Heat-bath dynamics of the paths of a 3-state Markov chain

A doubly infinite sequence of the letters a, b, c is a stationary Markov chain, whose transition matrix is [[4,1,1], [4,1,1], [3,1,2]]/6. At rate 1 each site is redrawn given all the others. Bound the generator's gap Δ in equilibrium.

All bounds are rounded outwards (lower ones down, upper ones up). The percentage width comes from the printed bounds, as does the percentage after “at least”, which is rounded down.

Minus the generator is H = Σhᵢ, with projectors hᵢ = 1 − (conditional average over site i). In each context, with a dot for that site, the odds of a:b:c are
16:4:3 in a·a b·a
4:1:1 in a·b b·b
4:1:2 in a·c b·c
6:2:3 in c·a
3:1:2 in c·b
3:1:4 in c·c

Path coupling gives Δ ≥ κ if a one-site difference between two copies always heals faster, by κ, than it spreads. The difference heals at rate 1, and spreads at the total variation by which it shifts a neighbour's law. When the site beyond is a, b, c, that is:
difference | left | right | worst total
a/b | 5/138, 5/138, 2/33 | 0, 0, 0 | 2/33
a/c | 25/161, 25/161, 5/22 | 38/253, 1/6, 3/14 | 34/77
b/c | 5/42, 5/42, 1/6 | 38/253, 1/6, 3/14 | 8/21
So κ = 1 − 34/77 = 43/77.

On 2 free sites (in parentheses) between fixed ones, the slowest blocks of H are
a(aa,ab,ac,ba,bb,bc,ca,cb,cc)c (and 1 more with this spectrum): eigenvalues 0, 0.819, 1 (×2), 1.18, 2 (×4)
c(aa,ab,ac,ba,bb,bc,ca,cb,cc)a: characteristic polynomial x(x − 1)²(x − 2)⁴(8349x² − 16698x + 8075), eigenvalues 0, 0.819, 1 (×2), 1.18, 2 (×4)
c(aa,ab,ac,ba,bb,bc,ca,cb,cc)b: [[208,−44,−44,−48,0,0,−72,0,0], [−176,352,−44,0,−44,0,0,−88,0], [−176,−44,385,0,0,−33,0,0,−132], [−144,0,0,304,−44,−44,−72,0,0], [0,−132,0,−176,440,−44,0,−88,0], [0,0,−99,−176,−44,451,0,0,−132], [−144,0,0,−48,0,0,324,−44,−88], [0,−132,0,0,−44,0,−132,396,−88], [0,0,−99,0,0,−33,−132,−44,308]]/264, characteristic polynomial x(x − 1)²(x − 2)⁴(132x² − 264x + 127), eigenvalues 0, (66 − √165)/66, 1 (×2), (66 + √165)/66, 2 (×4)
c(aa,ab,ac,ba,bb,bc,ca,cb,cc)c: characteristic polynomial x(x − 1)²(x − 2)⁴(21x² − 42x + 20), eigenvalues 0, (21 − √21)/21, 1 (×2), (21 + √21)/21, 2 (×4)

A short certificate, checked exactly, is M = {h₁,h₂} + ΣᵢΣ_P aᵢ(P) Pᵢ ≥ 0, where h = ΣP, with one projector P for each context:
context | a₁, a₂ | 1 − Σa
a·a, b·a, c·c | 0.2, 0.16 | 0.64
a·b, b·b, b·c | 0.15, 0.21 | 0.64
a·c | 0.1, 0.26 | 0.64
c·a, c·b | 0.25, 0.11 | 0.64
The anticommutators have total weight 1 at distance 1, as in H², and farther terms commute and have products ≥ 0. So the translates of M add up to at most H² − 0.64H, and Δ ≥ 0.64.

The transfer matrix on a, b, c is [[4,1,1], [4,1,1], [3,1,2]]/6. From x(6x − 1)(x − 1) = 0 its top eigenvalue is 1, with left vector (19, 5, 6) and right (1, 1, 1). So P(aa) = 19/45, P(ab) = 19/180, P(ac) = 19/180, P(ba) = 1/9, P(bb) = 1/36, P(bc) = 1/36, P(ca) = 1/10, P(cb) = 1/30, P(cc) = 1/15.

Upper bounds. A test function Σₓe^(ikx)uₓ gives Δ ≤ f/S, its Dirichlet form over its variance, per site. Below, [w] is 1 where the string w occurs and 0 elsewhere. For u = [c] at k = 0, f sums probability × rate × |change|² over one direction of each move that contributes: (c→b)b 1/30 × 1/6 × 1; a(c→a)a 19/360 × 16/23 × 1; a(c→a)b 19/1080 × 2/3 × 1; a(c→a)c 19/540 × 4/7 × 1; a(c→b)a 19/360 × 4/23 × 1; a(c→b)c 19/540 × 1/7 × 1; b(c→a)a 1/72 × 16/23 × 1; b(c→a)b 1/216 × 2/3 × 1; b(c→a)c 1/108 × 4/7 × 1; b(c→b)a 1/72 × 4/23 × 1; b(c→b)c 1/108 × 1/7 × 1; c(c→a)a 1/30 × 6/11 × 1; c(c→a)b 1/90 × 1/2 × 1; c(c→a)c 1/45 × 3/8 × 1; c(c→b)a 1/30 × 2/11 × 1; c(c→b)c 1/45 × 1/8 × 1. S is the Fourier sum of the covariances at all distances, and both come from unrounded values. The best few distinct bounds from each length of string, with k the best multiple of π/2 or π/3 for each u:
u | mean | covariance at distance 0, 1, … | k | S | f | Δ ≤
[a] | 19/30 | 209/900, 19/900, 19/5400 | 0 | 1273/4500 | 0.225 | 0.796
[c] | 1/5 | 4/25, 2/75, 1/225 | 0 | 28/125 | 0.151 | 0.675
[a] − [c] | 13/30 | 581/900, 43/450, 43/2700 | 0 | 3937/4500 | 0.6133 | 0.702
[b] − [c] | −1/30 | 329/900, 29/900, 29/5400 | 0 | 1993/4500 | 0.35434 | 0.801
[aa] | 19/45 | 494/2025, 209/2025, 19/2025 | 0 | 532/1125 | 0.449 | 0.950
[cc] | 1/15 | 14/225, 4/225, 2/675 | 0 | 118/1125 | 1121/10395 | 475/462
[aaa] | 38/135 | 0.202, 0.108, 836/18225 | 0 | 0.521 | 0.575 | 1.11
[aba] | 19/270 | 0.0654, −361/72900, 209/72900 | π | 0.0806 | 0.112 | 1.39
Optimizing u on 2, 3, 4, 5 sites (6, 18, 54, 162 parameters, 0.1 s) gives Δ ≤ 0.67107, 0.67055, 0.67051, 0.67051 at k = 0.

Lower bounds. Let εₘ be the least nonzero level of m consecutive terms with the worst fixed boundary. Terms more than 1 apart commute, so their products are ≥ 0, and ‖h‖ ≤ 1. Squaring the block and adding its translates, as Knabe did, then gives Δ ≥ (mεₘ − 1)/(m − 1). Gosset and Mozgunov's weights j(m + 1 − j) on the terms give (35/32)(ε₅ − 1/7) at m = 5. More flexibly, a semidefinite program makes Σᵢⱼhᵢhⱼ/(m − |i − j|) − γΣhᵢ/m + Y⊗1 − 1⊗Y ≥ 0 on the block, where Y acts on the excited states of m − 1 terms, within each class of strings that they connect. Over all translates Y cancels and only distant products are missing, so H² ≥ γH and Δ ≥ γ.
m | largest matrix | εₘ ≥ | that boundary | Knabe | Gosset–Mozgunov | unknowns in Y | γ | seconds
2 | 9 | 0.7817 | c…c | 0.5634 | 0.5634 | 27 | 0.651 | 0.05
3 | 27 | 0.7243 | c…c | 0.586 | 0.589 | 324 | 0.6684 | 0.1
4 | 81 | 0.7033 | c…c | 0.6044 | 0.599 | 3159 | 0.67030 | 9.6
5 | 243 | 0.6933 | c…c | 0.616 | 0.602 | – | not run | 0.2

What mattered at m = 3. Each version of that inequality is limited by a worst block state (uncertified), whose products at distance 0, 1, … add up to about the best γ, in units of its energy. With Y = 0 it has 25, 50, 25% of its energy on successive terms, whereas Y forces equal shares.
version | % of its energy in the leading contexts | products by distance | γ
Y = 0 | c·c: 24, a·c: 23, c·a: 23, a·a: 9, the rest: 21 | 1.000, −0.414, 0.001 | 0.587
no products beyond distance 1 | a·a: 23, a·c: 19, c·a: 18, c·c: 12, the rest: 28 | 1.000, −0.345 | 0.655
full | a·a: 30, a·c: 16, c·a: 16, a·b: 9, the rest: 29 | 1.000, −0.333, 0.001 | 0.6684

So 0.67030 ≤ Δ ≤ 0.67051, a width of 0.031% of the upper bound. The level ε₅ exceeds Δ by at least 3.3%.